Bounds from concavity in the spinless t–V model on the chain at n = 1/2

Spinless fermions move on an infinite one-dimensional lattice. The bonds are j–(j+1). Each site has two bonds.

  H = Σ_bonds [−t T_ij + V q_i q_j],

with T_ij = c†_i c_j + h.c. and q_i = n_i − ½. Here t = 1 and V = 3. There are n = 1/2 fermions per site, and e is the ground-state energy per site. What do energy bounds at other values of V prove about w = ⟨∂H/∂V⟩ per site, in any ground state at V = 3?

Bounds on e and w are rounded outwards (lower ones down, upper ones up). Gaps come from the printed numbers.

Here w = ⟨q_i q_j⟩, averaged over equivalent terms. The ground state at V = 3 is a trial state at any other V, so e(V) ≤ e(3) + (V − 3)w. A lower bound at a larger V therefore limits w from below, and one at a smaller V from above.

Lower bounds come from Anderson's argument. In a symmetry-averaged state equivalent terms have equal means, so one cell of H has the same mean as any cluster operator h with the same total coefficient for each type of term. That mean is at least the lowest level of h over all particle numbers. The coefficients are optimized on the sites 0 1 2 3 4 5, and then on 0 1 2 3 4 5 6 7 8 9 10 11 12, there with T_ij and q_i q_j allowed on further pairs, in 3 s a point. Upper bounds are from matrix-product states of bond dimension up to 56. The gap between the two is given relative to the energy that the upper bound gains over uncorrelated sites, filled at random. These have energy 0.

At V = 3, with sites numbered from 1 as listed, the coefficients on six sites round to
  h = −0.18(T_12 + T_56)/2 − 0.49(T_23 + T_45)/2 − 0.33 T_34 + 0.44(q_1 q_2 + q_5 q_6)/2 + 1.55(q_2 q_3 + q_4 q_5)/2 + 1.01 q_3 q_4.
With 0, 1, 2, … fermions the lowest levels are about 0.75, −0.55, −1.03, −1.100, −1.03, −0.55, 0.75. The proved minimum gives e ≥ −1.1003.

At V = 6, the coefficients on six sites round to
  h = −0.21(T_12 + T_56)/2 − 0.48(T_23 + T_45)/2 − 0.31 T_34 + 0.65(q_1 q_2 + q_5 q_6)/2 + 3.15(q_2 q_3 + q_4 q_5)/2 + 2.2 q_3 q_4.
The levels are about 1.50, −0.74, −1.58, −1.698, −1.58, −0.74, 1.50. The proved minimum gives e ≥ −1.6985.

The table's other lower bounds, including all those on 13 sites, come from separate certificates that are not shown. Unless stated otherwise, what follows uses the better lower bound in each row.
V | lower bound, 6 sites | lower bound, 13 sites | upper bound | gap
0 | −0.6667 | −0.6420 | – | –
0.75 | −0.7566 | −0.7261 | – | –
1.5 | −0.8591 | −0.8231 | −0.8153 | 0.96%
2.25 | −0.9739 | −0.9329 | – | –
3 | −1.1003 | −1.0557 | −1.0468 | 0.85%
4.5 | −1.3839 | −1.3405 | – | –
6 | −1.6985 | −1.6635 | −1.6620 | 0.090%
9 | −2.3803 | −2.3600 | – | –
12 | −3.0954 | −3.0829 | – | –

The chords from V = 3 are:
  to 0: w ≤ (−1.0468 + 0.6420)/3 ≤ −0.134
  to 0.75: w ≤ (−1.0468 + 0.7261)/2.25 ≤ −0.142
  to 1.5: w ≤ (−1.0468 + 0.8231)/1.5 ≤ −0.149
  to 2.25: w ≤ (−1.0468 + 0.9329)/0.75 ≤ −0.151
  to 4.5: w ≥ (−1.3405 + 1.0468)/1.5 ≥ −0.196
  to 6: w ≥ (−1.6635 + 1.0468)/3 ≥ −0.206
  to 9: w ≥ (−2.3600 + 1.0468)/6 ≥ −0.219
  to 12: w ≥ (−3.0829 + 1.0468)/9 ≥ −0.227
So −0.196 ≤ w ≤ −0.151, from V = 4.5 and 2.25. The trial state has −0.175 (uncertified). With six sites the range is −0.218 to −0.128.

At V = 1.5 the best chords go to 2.25 and 0.75: w ≥ (−0.9329 + 0.8153)/0.75 ≥ −0.157 and w ≤ (−0.8153 + 0.7261)/0.75 ≤ −0.118, against −0.136 in the trial state.
At V = 6 the best chords go to 9 and 4.5: w ≥ (−2.3600 + 1.6620)/3 ≥ −0.233 and w ≤ (−1.6620 + 1.3405)/1.5 ≤ −0.214, against −0.225 in the trial state.
Thus w falls by at least 0.057 from V = 1.5 to 6. Concavity also fills in the table: e(3.75) is at least the average of −1.0557 and −1.3405, so at least −1.1981, and at most −1.0468 + 0.75 × (−0.151) ≤ −1.1600.